Exact dimer ground states of a spin-(3/2, 3/2, ½, ½, ½) chain with two dimers and a lone spin per cell

Each cell n ∈ ℤ has spins aₙ, bₙ, cₙ, dₙ and fₙ of lengths 3/2, 3/2, ½, ½ and ½ (ħ = 1), in that order. With Tₙ = aₙ + bₙ and Uₙ = cₙ + dₙ,

H = D + λV, D = Σₙ [0.5 Tₙ² + 0.5 Uₙ²], V = Σₙ [fₙ·Tₙ₊₁ + aₙ·Uₙ + aₙ₊₁·Uₙ].

Singlets on these dimers have energy 0. Bracket the range −λ₋ ≤ λ ≤ λ₊ in which no state is lower.

Bounds are rounded outwards (lower ones down, upper ones up), but values after ≈ are rounded to the nearest. Percentages come from the printed bounds.

If C is a spin, or a sum of spins, outside a dimer of total spin T, and has length at most ℓ, then −r T²/2 ≤ C·T ≤ ℓ T²/2, with r = 1 for ℓ = ½ and ℓ + 1 otherwise, the triplet being the worst case. H ≥ 0 as long as each dimer's term in D pays for its terms in λV.

For λ > 0, the terms of V, grouped by dimer, obey fₙ₋₁·Tₙ ≥ −Tₙ²/2 and (aₙ + aₙ₊₁)·Uₙ ≥ −4 Uₙ²/2, so λ₊ ≥ 1/4. H is also the sum of the translates of

0.5 T₂² + 0.25 U₁² + 0.25 U₂² + λ[f₁·T₂ + a₂·U₂ + a₂·U₁],

which on c₁…d₂ first turns negative at |λ| = 0.4261 for total spin ½, 0.4208 for 3/2, 0.4534 for 5/2 and 1.7042 for 7/2 (and no sooner for any other), so λ₊ ≥ 0.42.

Any state with ⟨λV⟩ < 0 wins once |λ| > ⟨D⟩/|⟨V⟩|. Trial states that gained little or nothing are left out. As a product state that repeats every two cells, couple b₁ + c₁ (spin 2) with a₁ to total spin ½, pointing up, so that ⟨a₁·b₁⟩ = −27/8, ⟨a₁·c₁⟩ = −9/8, ⟨bᶻ₁⟩ = 3/4, ⟨cᶻ₁⟩ = 1/4 and ⟨aᶻ₁⟩ = −1/2; couple d₁ + b₂ (spin 2) with a₂ to total spin ½, pointing up, so that ⟨d₁·a₂⟩ = −9/8, ⟨a₂·b₂⟩ = −27/8, ⟨dᶻ₁⟩ = 1/4, ⟨bᶻ₂⟩ = 3/4 and ⟨aᶻ₂⟩ = −1/2; couple c₂ with d₂ to a singlet, so that ⟨c₂·d₂⟩ = −3/4; point f₁, f₂ down. Per cell this has ⟨D⟩ = 25/32 and ⟨V⟩ = −11/8, so λ₊ ≤ 25/44 ≈ 0.5682. The best state of a finite run, with singlets and unpolarized lone spins elsewhere, gives λ₊ ≤ 0.4697 on a₁…b₂ (total spin ½) and 0.4388 on f₁…b₃ (0). Sharing each term among its copies in a cluster, equally or optimally, gives these lower bounds on λ₊:

best cluster tried of each length | equal shares | optimized | short of 0.4388 by | time
c₁…d₂ | 0.420 | 0.420 | 4.3% | 0.06 s
c₁…f₂ | 0.420 | 0.420 | 4.3% | 0.1 s
a₁…d₂ | 0.287 | 0.421 | 4.1% | 6 s

So 0.421 ≤ λ₊ ≤ 0.4388. The lower bound comes from the row a₁…d₂, and the upper from the finite run f₁…b₃, by separate certificates that are not printed.

For λ < 0, the terms of −V, grouped by dimer, obey −fₙ₋₁·Tₙ ≥ −(1/2) Tₙ²/2 and −(aₙ + aₙ₊₁)·Uₙ ≥ −3 Uₙ²/2, so λ₋ ≥ 1/3. H is also the sum of the translates of

0.5 T₂² + 0.25 U₁² + 0.25 U₂² + λ[f₁·T₂ + a₂·U₂ + a₂·U₁],

which on c₁…d₂ first turns negative at |λ| = 0.6263 for total spin ½, 0.5296 for 3/2, 0.4974 for 5/2 and 0.7524 for 7/2 (and no sooner for any other), so λ₋ ≥ 0.497.

As a product state that repeats every cell, couple a₁ + c₁ (spin 2) with b₁ to total spin ½, pointing up, so that ⟨a₁·b₁⟩ = −27/8, ⟨b₁·c₁⟩ = −9/8, ⟨aᶻ₁⟩ = 3/4, ⟨cᶻ₁⟩ = 1/4 and ⟨bᶻ₁⟩ = −1/2; point d₁, f₁ up. Per cell this has ⟨D⟩ = 5/4 and ⟨V⟩ = 29/16, so λ₋ ≤ 20/29 ≈ 0.6897. Finite runs give λ₋ ≤ 0.5812 on a₁…b₂ (total spin 3/2) and 0.5641 on f₁…b₃ (2). Matrix-product states of bond dimension χ give λ₋ ≤ 1.4818/2.8527 ≤ 0.5195 (χ = 4), 1.4034/2.7344 ≤ 0.5133 (χ = 8) and 1.4015/2.7337 ≤ 0.5127 (χ = 16). Clusters give these lower bounds on λ₋:

best cluster tried of each length | equal shares | optimized | short of 0.5127 by | time
c₁…d₂ | 0.497 | 0.497 | 3.1% | 0.05 s
c₁…f₂ | 0.497 | 0.497 | 3.1% | 0.1 s
a₁…d₂ | 0.370 | 0.499 | 2.7% | 6 s

So 0.499 ≤ λ₋ ≤ 0.5127. The lower bound comes from the row a₁…d₂, and the upper from the state with χ = 16, by separate certificates that are not printed.